Coupled CH₃ and CD₃ tops in 3-methyl-3-buten-2-one

In 3-methyl-3-buten-2-one (SMILES C=C(C)C(C)=O), with the dihedral O–C–C–C(also bonded to H and H) near 180°, top 1 is a CH₃ on C and top 2 a CD₃ on C, with top 2 nearer to the O atom. Let φᵢ be top i's angle from the potential's minimum, right-handed about the bond that points out to it. With pᵢ = −i∂/∂φᵢ, yᵢ = 1 − cos 3φᵢ and sᵢ = sin 3φᵢ, the model on the torus is, in cm⁻¹,

H = 5.41p₁² + 2.77p₂² − 0.29p₁p₂ + 309y₁ + 241y₂ + 6y₁y₂ − 7s₁s₂.

The potential was fitted to MP2/def2-TZVP energies of relaxed structures (rms error 5 cm⁻¹), and the kinetic terms come from the moments of inertia; the rounded numbers define H. Each pᵢ is conserved modulo 3. Let E(σ₁,σ₂) be the lowest level with pᵢ ≡ σᵢ, and bound E(0,0), E(1,0), E(0,1), E(1,1) and E(1,−1) well enough to order them. All claims are about this model, not about experiment.

Bounds, including derived ones and the separated tops' levels, are rounded outwards (lower ones down, upper ones up), unless marked ≈. The percentage comes from the printed numbers.

First separate the tops, using −0.29p₁p₂ ≥ −0.145(p₁² + p₂²), 6y₁y₂ ≥ 0 and −7s₁s₂ ≥ −3.5(s₁² + s₂²). Then H ≥ h₁ + h₂, with h₁ = 5.265p₁² + 309y₁ − 3.5s₁² and h₂ = 2.625p₂² + 241y₂ − 3.5s₂². Plane waves with a bounded tail give their two lowest levels from below: h₁ has 81.7 and 238.781 for σ = 0, and 81.7 and 238.744 for σ = ±1; h₂ has 51.177 and 150.525 for σ = 0, and 51.177 and 150.524 for σ = ±1. The sum of the two tops' lowest levels bounds a sector's lowest level. The smaller sum with one top excited, β, bounds its next level.

sector | separable bound | β
(0,0) | 132.877 | 232.225
(1,0) | 132.877 | 232.225
(0,1) | 132.877 | 232.224
(1,1) | 132.877 | 232.224
(1,−1) | 132.877 | 232.224

Against the upper bound E(0,0) ≤ 136.863708 found below, this is 3.99 too low (2.9% of E(0,0), in 300 ms), whereas the product state closest to the last Ritz vector below gives E(0,0) ≤ 136.8675, 0.0038 higher. Switching on one coupling at a time (uncertified), −0.29p₁p₂ moves the level by −0.022 and leaves a slack of 2.4; 6y₁y₂ moves the level by 0.096 and leaves a slack of 0.097; −7s₁s₂ moves the level by −0.0079 and leaves a slack of 1.5.

In waves with pᵢ = σᵢ + 3kᵢ, the diagonal is the kinetic energy plus 556, and the elements for a step in (p₁, p₂) are −157.5 for ±(3, 0), −123.5 for ±(0, 3), 3.25 for ±(3, 3) and −0.25 for ±(3, −3). Keep |kᵢ| ≤ M. The Ritz vector's mean and variance, evaluated exactly, go into Temple's inequality with β. In the table it first beats the separable bound at M = 3, where it is 137.231 − 239.16/(232.225 − 137.231) ≈ 134.71 for E(0,0). Differences between sectors are taken before the levels' bounds are rounded.

M | E(0,0) | E(1,0) − E(0,0) | E(0,1) − E(0,0) | E(1,1) − E(1,−1) | time
1 | [−298, 197] | [−551, 498] | [−525, 496] | [−592, 598] | 10 ms
2 | [111, 144] | [−36, 34] | [−34, 34] | [−38, 39] | 20 ms
3 | [134.7, 137.3] | [−3.1, 2.6] | [−2.9, 2.7] | [−3.6, 3.6] | 30 ms
4 | [136.776, 136.875] | [−0.13, 0.11] | [−0.14, 0.11] | [−0.18, 0.18] | 40 ms
5 | [136.8618, 136.8639] | [−0.0016, 0.0030] | [−0.0035, 0.0023] | [−0.0042, 0.0042] | 80 ms
6 | [136.863685, 136.863710] | [0.000905, 0.000957] | [−2.8×10⁻⁵, 5.0×10⁻⁵] | [−6×10⁻⁵, 6×10⁻⁵] | 100 ms
7 | [136.863707, 136.863708] | [0.00093251, 0.00093288] | [2.273×10⁻⁵, 2.336×10⁻⁵] | [−4.8×10⁻⁷, 4.8×10⁻⁷] | 100 ms
8 | [136.863707, 136.863708] | [0.00093270, 0.00093271] | [2.3168×10⁻⁵, 2.3172×10⁻⁵] | [−2.8×10⁻⁹, 2.3×10⁻⁹] | 200 ms
9 | [136.863707, 136.863708] | [0.00093270, 0.00093271] | [2.3171×10⁻⁵, 2.3172×10⁻⁵] | [−2.99×10⁻¹⁰, −2.81×10⁻¹⁰] | 300 ms
10 | [136.863707, 136.863708] | [0.00093270, 0.00093271] | [2.3171×10⁻⁵, 2.3172×10⁻⁵] | [−2.8961×10⁻¹⁰, −2.8956×10⁻¹⁰] | 300 ms

The sign of E(1,0) − E(0,0) is fixed at M = 6, the sign of E(0,1) − E(0,0) is fixed at M = 7 and the sign of E(1,1) − E(1,−1) is fixed at M = 9. The last row's bounds also put E(1,0) − E(0,1) in [0.00090953, 0.00090954] and E(1,1) − E(1,0) in [2.3170×10⁻⁵, 2.3171×10⁻⁵], so the order in 3-methyl-3-buten-2-one is E(0,0) < E(0,1) < E(1,0) < E(1,1) < E(1,−1). The splitting E(1,0) − E(0,0) is 27.961 to 27.962 MHz. For independent tops the splittings would add; here the mean of E(1,±1) departs from that by an amount in [1.69×10⁻¹¹, 1.70×10⁻¹¹]. Alone, and uncertified, −0.29p₁p₂ would make E(1,1) − E(1,−1) equal to −3.3×10⁻¹⁰, and −7s₁s₂ to 1.3×10⁻¹⁴.

Gaps and ratios use the printed bounds unless stated. Intermediate decimals and uncertified values are each rounded from full precision. The conclusions use the row M = 10.